Moment hierarchy for the spin-1/2 XY model on the trillium lattice

Spins 1/2 with Pauli matrices X, Y, Z sit on the infinite trillium lattice (a chiral cubic net with three triangles at each site). Its 3D cell has four sites (A1 to A4), and A2(0,0,−1) is A2 shifted by (0,0,−1) cells. Each cell's twelve bonds are equivalent, with J = 1: A1–A2, A1–A2(0,0,−1), A1–A3, A1–A3(0,1,0), A1–A4, A1–A4(1,0,0), A2–A3, A2–A3(1,0,0), A2–A4(1,0,1), A2–A4(1,−1,1), A3–A4(0,−1,0), A3–A4(0,−1,1).
H = Σ J (XᵢXⱼ + YᵢYⱼ) counts each bond once. Bound the ground-state energy per site, e.

Bounds and proved ranges are rounded outwards (lower ends down, upper ends up), and a tiny safety margin can shift even round values. Gaps and percentages come from the printed numbers.

Let t be the mean of ⟨XX + YY⟩ over the bonds. Then e = 3t. Averaged over spin rotations about z, a bond has ⟨XX⟩ = ⟨YY⟩ = t/2. Squares give a first bound. Products are symmetrized, so that anticommuting strings cancel, and a string outside H is bounded by ±1.
Call A1 site 0 and A2, A3, A4, A2(0,0,−1), A3(0,1,0), A4(1,0,0) sites 1 to 6, with T₁ = X₀X₁+X₀X₂+X₀X₃+X₀X₄+X₀X₅+X₀X₆+Y₀Y₁+Y₀Y₂+Y₀Y₃+Y₀Y₄+Y₀Y₅+Y₀Y₆. For V = 8 + T₁,
  0 ≤ V² = 64 + 16T₁ + T₁².
On average T₁ = 6t and T₁² ≤ 72 + 6t, so 102t ≥ −136.
Multiplying by 1/34 gives e ≥ −4.0000.

Any state bounds e from above. These repeat a unit along the given cell vectors, perhaps with commuting or disjoint gates on top, so that interval arithmetic can evaluate them on the infinite lattice.
optimized unit | repeated by | e ≤
twelve unentangled spins | (1,0,0) (0,1,0) (0,0,3) | −1.5 + 10⁻⁶
twelve spins with 36 commuting gates exp(−iθSᶻSᶻ), one a bond, in local axes | (1,0,0) (0,1,0) (0,0,3) | −1.5675
one 12-site cluster | (1,0,0) (0,1,0) (0,0,3) | −1.5388
one 12-site cluster joined by three 4-site gates | (1,0,0) (0,1,0) (0,0,3) | −1.5721

The matrix ⟨P†Q⟩ over any list of operators is positive semidefinite in every state. A ground state averaged over symmetries keeps its energy, so entries can be equated under translations and 24 point operations, and many vanish or coincide by spin symmetries and time reversal. Optimizing over the remaining entries, or moments, is a semidefinite program, whose dual certificate is verified in interval arithmetic. The list is centred on A1, with 1 included, and reach is the sum of an operator's sites' distances from the centre, in bonds. For example, with A1, A2, A3, A4 as sites 0 to 3, the matrix's real part includes
P \ Q | X₀ | X₁ | X₂ | iZ₀Y₂ | iZ₀Y₃
X₀ | 1 | (1/2)t | (1/2)t | (1/2)t | (1/2)t
X₁ | (1/2)t | 1 | (1/2)t | 0 | 0
X₂ | (1/2)t | (1/2)t | 1 | −⟨Z₀Z₂⟩ | 0
iZ₀Y₂ | (1/2)t | 0 | −⟨Z₀Z₂⟩ | 1 | ⟨Y₂Y₃⟩
iZ₀Y₃ | (1/2)t | 0 | 0 | ⟨Y₂Y₃⟩ | 1

rung | operators added (how many) | moments | e ≥ | relative gap to −1.5721 | seconds
1 | X, Y, Z to reach 1 (21); H's own bond strings to reach 1 (12) | 8 | −2.3424 | 49% | <0.1
2 | X, Y, Z to reach 2 (93); H's own bond strings to reach 3 (66) | 130 | −2.0001 | 27% | <0.1
3 | other Pauli strings on bonds to reach 2 (63) | 179 | −1.9244 | 22% | 0.1
4 | products of spins two steps apart to reach 2 (324) | 889 | −1.8948 | 21% | 1
5 | three-spin products to reach 2 (405) | 889 | −1.8377 | 17% | 2
6 | other Pauli strings on bonds to reach 4 (420); three-spin products to reach 3 (1053) | 2559 | −1.7753 | 13% | 34
Three-spin products live on connected triples.

Starting from rung 5's −1.8377, each group of operators is either dropped or extended by one shell, and the extensions' gains were used to choose rung 6:
operators | e ≥ if dropped | next reach (how many) | moments | e ≥ if extended
X, Y, Z | −1.8378 | 3 (237) | 2021 | −1.8362
H's own bond strings | −1.8388 | 4 (120) | 1228 | −1.8309
other Pauli strings on bonds | −1.8396 | 3 (231) | 1622 | −1.8008
products of spins two steps apart | −1.8425 | not run | – | –
three-spin products | −1.8948 | 3 (1053) | 1622 | −1.7774
Dropping three-spin products costs most, 0.0571 or 21% of that rung's gap. Of the extensions that were run, that of three-spin products gains most, 0.0603 or 23% of that rung's gap. Adding other Pauli strings on bonds gained 0.0757 at first, but only 0.0019 of that is lost by dropping them now.

Rung 6 raises the −4.0000 worked out above to −1.7753, with a separate certificate that isn't printed. So −1.7753 ≤ e ≤ −1.5721, which is 0.0721 to 0.2753 below the unentangled state's −1.5. Diagonalizing 16 sites with periods (1,0,1) (1,0,−1) (0,2,0) gives an uncertified −1.6500. Minimizing and maximizing a mean under rung 5 and e ≤ −1.5721 bounds it too.
symmetry-averaged mean | rung 6, uncertified | proved range
XX on A1–A2(−1,0,0) (2 steps) | 0.027 | −0.153 to 0.205
XX on A1–A1(1,0,0) (2 steps) | 0.169 | −0.282 to 0.534
XX on A1–A2(1,0,0) (3 steps) | −0.213 | −0.544 to 0.339
XX on A1–A1(1,1,0) (3 steps) | 0.108 | −0.639 to 0.825
XX on A1–A2(−1,0,1) (4 steps) | 0.148 | −0.619 to 0.567